An acceptor in a cubic valence band

The Luttinger parameters are γ₁ = 1, γ₂ = 0.2 and γ₃ = 0.1. With spin-3/2 matrices J, in effective atomic units, H = 0.75p² − 0.2Σ_a p_a²J_a² − 0.1Σ_(a<b) p_ap_b(J_aJ_b + J_bJ_a) − 1/r. Enclose E, the lowest level with F_z = L_z + J_z ≡ 1/2 mod 4 and even parity, in the 3D continuum.

Bounds, including intermediate ones, are rounded outwards (lower ones down, upper ones up); even an exact value may get a small safety margin. Gaps and percentages come from the printed numbers.

The bands' inverse masses are 0.6 and 1.4 along [001], and 0.8 and 1.2 along [111]. The kinetic energy is ½p·Gp for a 12×12 matrix G, whose symmetric choice has eigenvalues 0.4228 (×4), 0.9 (×2), 1.277 (×4) and 1.7 (×2). The momenta commute, so 0.2iε_abc J_c can be added to G_ab for free, which makes them 0.6 (×6), 1 (×4) and 2.2 (×2).

The kinetic energy is at least 0.2995p², and the sector's lowest Coulomb level has n = 1, so E ≥ −1/(2·0.599·1²) ≥ −0.8348. From above, the trial function e^(−λr) with nℓ, m, spin = 1s, 0, 1/2 has ⟨H⟩ = 0.5λ² − λ, and λ = 1 gives E ≤ −0.5.

To prove E ≥ ε, show that H − ε has no negative eigenvalue. For a share t of the kinetic energy, write H − ε = [t(p² + λ²)/2 − 1/r] + W. The bracket is diagonal in the Sturmians, which are Coulomb functions with the common exponent λ and ⟨1/r⟩ = 1. Its entries are tλn − 1, with n = radial nodes + ℓ + 1, so only the first few are negative. W is a sum of squares ‖Xψ‖². Projecting each Xψ on a few Sturmians can only lower it, and leaves a finite matrix (Bazley–Fox).

Take t = 0.59, λ = 1.45 and ε = −0.6203, so that W = ½p·(G − 0.59)p + 0.0000625. Drop the last term, which is positive. Let c₁ to c₈ be ψ's coefficients on (nℓ, m, spin) = (1s, 0, 1/2), (2s, 0, 1/2), (3s, 0, 1/2), (3d, 2, −3/2), (3d, 1, −1/2), (3d, 0, 1/2), (3d, −1, 3/2), (3d, −2, −3/2). The bracket is nonnegative on all others, and on these it gives
  −0.1445c₁² + 0.711c₂² + 1.5665c₃² + 1.5665c₄² + 1.5665c₅² + 1.5665c₆² + 1.5665c₇² + 1.5665c₈².
Projected on n ≤ 2, the term in p·(G − t)p adds
  0.2229(c₁ − (√3/3)c₃ + (20√3/41)c₄ − (40√6/123)c₆ + (40√3/123)c₇ + (20√3/123)c₈)²
  + 0.5006(c₄ − 0.5017c₅ + 0.6069c₆ − 0.2119c₇ − 0.1060c₈)²
  + 0.2800(c₅ − 0.08984c₆ + 0.4826c₇ − 0.09505c₈)²
  + 0.1141(c₆ − 0.2497c₇ + 1.149c₈)²
  + 0.1679(c₇ − 0.006133c₈)²
  + 0.04832(c₈)².
The sum has the diagonal 0.0784, 0.711, 1.64, 2.23, 1.97, 2.01, 1.90, 1.79. Eliminating c₈ down to c₁ gives the pivots 1.79, 1.90, 1.99, 1.94, 2.18, 1.63, 0.711, 0.029. With no negative pivots, E ≥ −0.6203.

Now every square is projected on n ≤ N + 1 and ℓ ≤ max ℓ + 1. The upper bound is Rayleigh–Ritz's on n ≤ N, with its own λ, and both are checked in interval arithmetic.
N | max ℓ | functions | λ | t | lower | upper | gap/binding | seconds, given λ
1 | 0 | 1 | 1.4 | 0.59 | −0.589 | −0.500 | 0.16 | 0.1
2 | 1 | 2 | 1.4 | 0.58 | −0.572 | −0.500 | 0.13 | 0.1
3 | 2 | 8 | 1.4 | 0.56 | −0.556 | −0.5403 | 0.029 | 0.1
5 | 4 | 29 | 1.4 | 0.55 | −0.5481 | −0.54317 | 0.0091 | 0.1
7 | 5 | 59 | 1.4 | 0.55 | −0.5457 | −0.54367 | 0.0037 | 0.2
10 | 6 | 156 | 1.4 | 0.55 | −0.54458 | −0.54377 | 0.0015 | 0.3
14 | 7 | 268 | 1.4 | 0.55 | −0.54413 | −0.54380 | 6.1e-4 | 0.6
20 | 8 | 640 | 1.4 | 0.55 | −0.54393 | −0.54380 | 2.4e-4 | 2
The binding energy obeys 0.54380 ≤ −E ≤ 0.54393, and relative gaps use its lower end. The earlier lower bounds fall short of the best upper one by 54% (G's least eigenvalue) and 14% (the worked projection).

Keeping only the lowest angular momenta, at N = 14 and the same λ, with t searched afresh:
max ℓ | its weight in ψ at N = 20 (uncertified) | lower | upper
0 | 0.9614 | −0.5538 | −0.499
2 | 0.0383 | −0.54426 | −0.54329
4 | 2.8e-4 | −0.54413 | −0.54378

The best Ritz function's moments (uncertified), with the first trial's in brackets, are ⟨1/r⟩ ≈ 1.09 (1.00), ⟨r⟩ ≈ 1.40 (1.50), ⟨p²⟩ ≈ 1.28 (1.00), ⟨J_z⟩ ≈ 0.472 (0.500) and ⟨J_z²⟩ ≈ 0.298 (0.250).

Other levels, bounded the same way:
sector | level | lower | upper | level − E ≥ | ≤
F_z ≡ 3/2 mod 4, even | 1 | −0.54403 | −0.54380 | −0.00023 | 0.00013
F_z ≡ 3/2 mod 4, odd | 1 | −0.16965 | −0.16963 | 0.37415 | 0.37430
F_z ≡ 1/2 mod 4, odd | 1 | −0.16965 | −0.16963 | 0.37415 | 0.37430

Varying a factor on γ₂ and γ₃:
factor | binding at least | at most
0.3 | 0.50358 | 0.50378
0.6 | 0.51474 | 0.51494
0.9 | 0.53476 | 0.53498
1 | 0.54380 | 0.54393